12 particles with the Coulomb repulsion 1/r in a periodic 2D cell

12 identical classical particles lie in a periodic cell of area 12, which is a 1 : √3 rectangle. They and their images interact by v(r) = 1/r, in a uniform neutralizing background. Enclose e₀, the least value of the energy per particle e.

Bounds, including those on the frustration, are rounded outwards (lower ones down, upper ones up). Gaps come from the printed bounds.

The edges are 2.632, 4.559, and the wave exp(2πik·x) with indices (n₁ n₂) has k² = q/20.785, where q = 3n₁² + n₂². Take Ewald's split v = s + w with s = erfc(√π r)/r, and let a hat denote the Fourier transform. Then e = b + ½ Σ s(r) + ½ Σ m ŵ(k). The first sum is over a particle's partners and images, averaged over particles, and the second over k ≠ 0, with m = |Σ exp(2πik·x)|²/144. The constant is b = [−ŝ(0) − w(0)]/2 = −2. Both sums are nonnegative, and a particle's own images give 1.59×10⁻¹¹, so e₀ ≥ −2.0000.

A Bravais lattice fits if its reciprocal basis has integer indices with determinant ±12. The best found are:
basis | q | first three r (partners) | ½ Σ s | ½ Σ m ŵ | e, at most
(1 4) (3 0) | 19, 27 | 0.956 (2), 1.14 (2), 1.161 (2) | 0.0242 | 0.0242 | −1.9516
(2 3) (2 −3) | 21, 21 | 1.005 (4), 1.316 (2), 1.52 (2) | 0.02421 | 0.02421 | −1.9515
(0 4) (3 2) | 16, 31 | 0.877 (2), 1.221 (4), 1.741 (4) | 0.0354 | 0.0354 | −1.9292
(2 −2) (1 5) | 16, 28 | 0.877 (2), 1.161 (2), 1.316 (2) | 0.0357 | 0.0357 | −1.9286
None of 304 numerical descents beats the first.

Following Delsarte and Yudin, move a function g(x) = Σ g_k cos(2πk·x)/12 from the first sum to the second. Both stay nonnegative if g lies below s summed over images and g_k ≥ −ŵ(k), and the bound rises by [g₀ − g(0)]/2. Linear programs find g, and Taylor bounds on boxes prove the inequality. Gaps are relative to the 0.0484 between b and the upper bound. Unused waves have g_k = 0, so their ½ Σ m ŵ is dropped, which is listed for the best trial on the same scale. The relaxed (dual) optimum can give an unused wave an impossible m ≤ −0.002, and the first with k² < 5.5 is named.
q up to | waves | lower bound | gap | dropped | violated | seconds
4 | 10 | −1.9967 | 93% | 50% | m(1 2) = −0.60 | 0.2
13 | 26 | −1.9805 | 60% | 50% | m(0 4) = −0.28 | 0.2
21 | 40 | −1.9675 | 33% | 14% | m(3 2) = −0.15 | 0.2
43 | 78 | −1.9574 | 12% | under 0.1% | m(2 6) = −0.30 | 0.3
67 | 124 | −1.9567 | 11% | under 0.1% | m(4 5) = −0.030 | 0.3
103 | 186 | −1.9566 | 10% | under 0.1% | m(3 9) = −0.092 | 0.5
So −1.9566 ≤ e₀ ≤ −1.9516.

Some waves of the best certificate, with m averaged over those related by symmetry (uncertified; 0 means zero within the solvers' tolerance):
indices | number | q | k | ŵ | ŵ + g_k | m, relaxed | m, trial
(0 1) | 2 | 1 | 0.219 | 2.66 | 2.67 | 0 | 0
(1 0) | 2 | 3 | 0.380 | 0.897 | 0.894 | 0 | 0
(0 2) | 2 | 4 | 0.439 | 0.619 | 0.614 | 0 | 0
(1 2) | 4 | 7 | 0.580 | 0.251 | 0.224 | 0 | 0
(0 3) | 2 | 9 | 0.658 | 0.151 | 0.130 | 0 | 0
(1 3) | 4 | 12 | 0.760 | 0.0748 | 0.0459 | 0 | 0
(2 0) | 2 | 12 | 0.760 | 0.0748 | 0.0388 | 0 | 0
(2 1) | 4 | 13 | 0.791 | 0.0600 | 0.0265 | 0 | 0
(0 4) | 2 | 16 | 0.877 | 0.0318 | 0.0141 | 0 | 0
(2 2) | 4 | 16 | 0.877 | 0.0318 | 0.00640 | 0 | 0
(1 4) | 4 | 19 | 0.956 | 0.0173 | 0 | 0.15 | 0.50
(2 3) | 4 | 21 | 1.005 | 0.0117 | 0 | 0.45 | 0
(0 5) | 2 | 25 | 1.097 | 0.00545 | 0 | 0.26 | 0
(3 0) | 2 | 27 | 1.140 | 0.00375 | 0 | 0.10 | 1
(1 5) | 4 | 28 | 1.161 | 0.00312 | 0 | 0.26 | 0
(2 4) | 4 | 28 | 1.161 | 0.00312 | 0 | 0.080 | 0.50
(3 1) | 4 | 28 | 1.161 | 0.00312 | 0 | 0.29 | 0
(3 2) | 4 | 31 | 1.221 | 0.00180 | 0 | 0.17 | 0
(0 6) | 2 | 36 | 1.316 | 0.000738 | 0.00071 | 0 | 0
(3 3) | 4 | 36 | 1.316 | 0.000738 | 0.0015 | 0 | 0
(4 4) | 4 | 64 | 1.755 | 6.21×10⁻⁶ | 0.0010 | 0 | 0.50
Over all waves, and from unrounded values, the trial's ½ Σ (ŵ + g_k) m is 21% of the gap, with 21% from (4 4), and its pairs' s − g is the rest.

The infinite triangular crystal has e = −1.96052. This cell provably frustrates it, by between 0.0039 and 0.0090 per particle.